Casimir bounds for Cr₁₁ as an 11-site fragment of the honeycomb lattice

All 11 sites are Cr³⁺ (s = 3/2). H = Σ J Sᵢ·Sⱼ over 11 bonds (model values, cm⁻¹):
J = 20 on 1–4, 2–5, 3–4, 4–6, 5–7, 6–7, 6–9
J = 10 on 1–2, 8–9, 9–10, 10–11
Bound E₀, the lowest of its 4,194,304 energies, by splitting H into solvable pieces.

Bounds are rounded outwards (lower ones down, upper ones up). Gaps, the slack and its shares come from the printed numbers.

If H is a sum of pieces, E₀ is at least the sum of their lowest eigenvalues. S(A) sums the spins on the sites A, so S(A)² = Σ s(s+1) + 2Σ Sᵢ·Sⱼ. Two such spins of sizes a and b, coupled to c (written a ⊗ b → c), have S(A)·S(B) = [c(c+1) − a(a+1) − b(b+1)]/2.

Minimizing each bond, E₀ ≥ −4×10×(3/2)×(3/2 + 1) − 7×20×(3/2)×(3/2 + 1) = −675. That would need S₄·S(1,3,6) = −3×3.75 = −11.25, below its minimum −8.25.

A star is a site with some of its neighbours. A linear program shares the couplings among stars:
  20 S₄·S(1,3,6) ≥ −20×(3/2)×(9/2 + 1) = −165
  10 S₂·S(1,5) ≥ −10×(3/2)×(3 + 1) = −60
  10 S₅·S(2,7) ≥ −10×(3/2)×(3 + 1) = −60
  10 S₆·S(7,9) ≥ −10×(3/2)×(3 + 1) = −60
  10 S₇·S(5,6) ≥ −10×(3/2)×(3 + 1) = −60
  10 S₉·S(6,8) ≥ −10×(3/2)×(3 + 1) = −60
  10 S₁₀·S(9,11) ≥ −10×(3/2)×(3 + 1) = −60
Pairs in several pieces get their full J: 2×10 = 20 on 2–5, 5–7, 6–7, 6–9. So E₀ ≥ −165 − 60 − 60 − 60 − 60 − 60 − 60 = −525.

Any state's mean energy bounds E₀ from above. A collinear state with 2, 4, 7, 9, 11 down satisfies every bond and gives −7×45 − 4×22.5 = −405. In a coupled state Sᵢ acts as gᵢS(A) (projection theorem), with g = 1 at first. Joining A to B adds the energy K times the product S(A)·S(B), where K = Σ J gᵢgⱼ over the bonds between them:
  Align S(1,3,6) to 9/2: g = 1/3.
  Align S(2,7) to 3: g = 1/2.
  Align S(8,10) to 3: g = 1/2.
  Align S(9,11) to 3: g = 1/2.
  S(1,3,6) with S₄, 9/2 ⊗ 3/2 → 3: product (12 − 24.75 − 3.75)/2 = −8.25, K = 3×20×(1/3) = 20, energy −165; g scales by (24.75 − 8.25)/12 = 11/8 and −3/8.
  S(2,7) with S₅, 3 ⊗ 3/2 → 3/2: product (3.75 − 12 − 3.75)/2 = −6, K = 2×20×(1/2) = 20, energy −120; g scales by (12 − 6)/3.75 = 8/5 and −3/5.
  S(1,3,4,6) with S(2,5,7), 3 ⊗ 3/2 → 3/2: product (3.75 − 12 − 3.75)/2 = −6, K = 10×(11/24)×(4/5) + 20×(11/24)×(4/5) = 11, energy −66; g scales by (12 − 6)/3.75 = 8/5 and −3/5.
  S(1…7) with S(8,10), 3/2 ⊗ 3 → 9/2: product (24.75 − 3.75 − 12)/2 = 4.5, K = 0, energy 0; g scales by (3.75 + 4.5)/24.75 = 1/3 and 2/3.
  S(1…8,10) with S(9,11), 9/2 ⊗ 3 → 3/2: product (3.75 − 24.75 − 12)/2 = −16.5, K = 20×(11/45)×(1/2) + 3×10×(1/3)×(1/2) = 67/9, energy −737/6.
So E₀ ≤ −165 − 120 − 66 − 737/6 = −2843/6, with S = 3/2.

method | certified E₀ | relative gap to −494.28
11 bonds | ≥ −675.00 | 37%
+ 17 stars | ≥ −525.00 | 6.2%
+ mixtures of S(A)², S(B)², S(A)·S(B) on pairs, ≤ 6 connected sites, stars or bicliques (0.7 s) | ≥ −525.00 | 6.2%
SDP, ⟨O†O⟩ ≥ 0 for O linear in the spins (55 moments, <0.1 s) | ≥ −675.01 | 37%
SDP, O quadratic (1595 moments, 2 s) | ≥ −496.82 | 0.51%
collinear | ≤ −405.00 | 18%
coupled | ≤ −473.83 | 4.1%
matrix-product state (80 multiplets kept, S = 3/2, 1 s) | ≤ −494.28 | 0

Uncertified ⟨Sᵢ·Sⱼ⟩ in the matrix-product state (coupled state in brackets): −2.66 (−2.20) on 1–2, −2.73 (−2.75) on 1–4, −2.99 (−3.00) on 2–5, −2.89 (−2.75) on 3–4, −2.40 (−2.75) on 4–6, −2.84 (−3.00) on 5–7, −2.70 (−2.20) on 6–7, −2.63 (−2.02) on 6–9, −2.78 (−2.75) on 8–9, −2.34 (−2.75) on 9–10, −3.30 (−2.75) on 10–11. The last split's slack, −494.28 + 525 = 30.72, divides among its pieces by how far their means in that state (from unrounded correlations) exceed their minima:
piece | mean | minimum | share
10 S₆·S(7,9) | −53.3 | −60 | 22%
10 S₉·S(6,8) | −54.1 | −60 | 19%
20 S₄·S(1,3,6) | −160.4 | −165 | 15%
10 S₇·S(5,6) | −55.4 | −60 | 15%
10 S₁₀·S(9,11) | −56.4 | −60 | 12%
10 S₂·S(1,5) | −56.5 | −60 | 11%
10 S₅·S(2,7) | −58.3 | −60 | 6%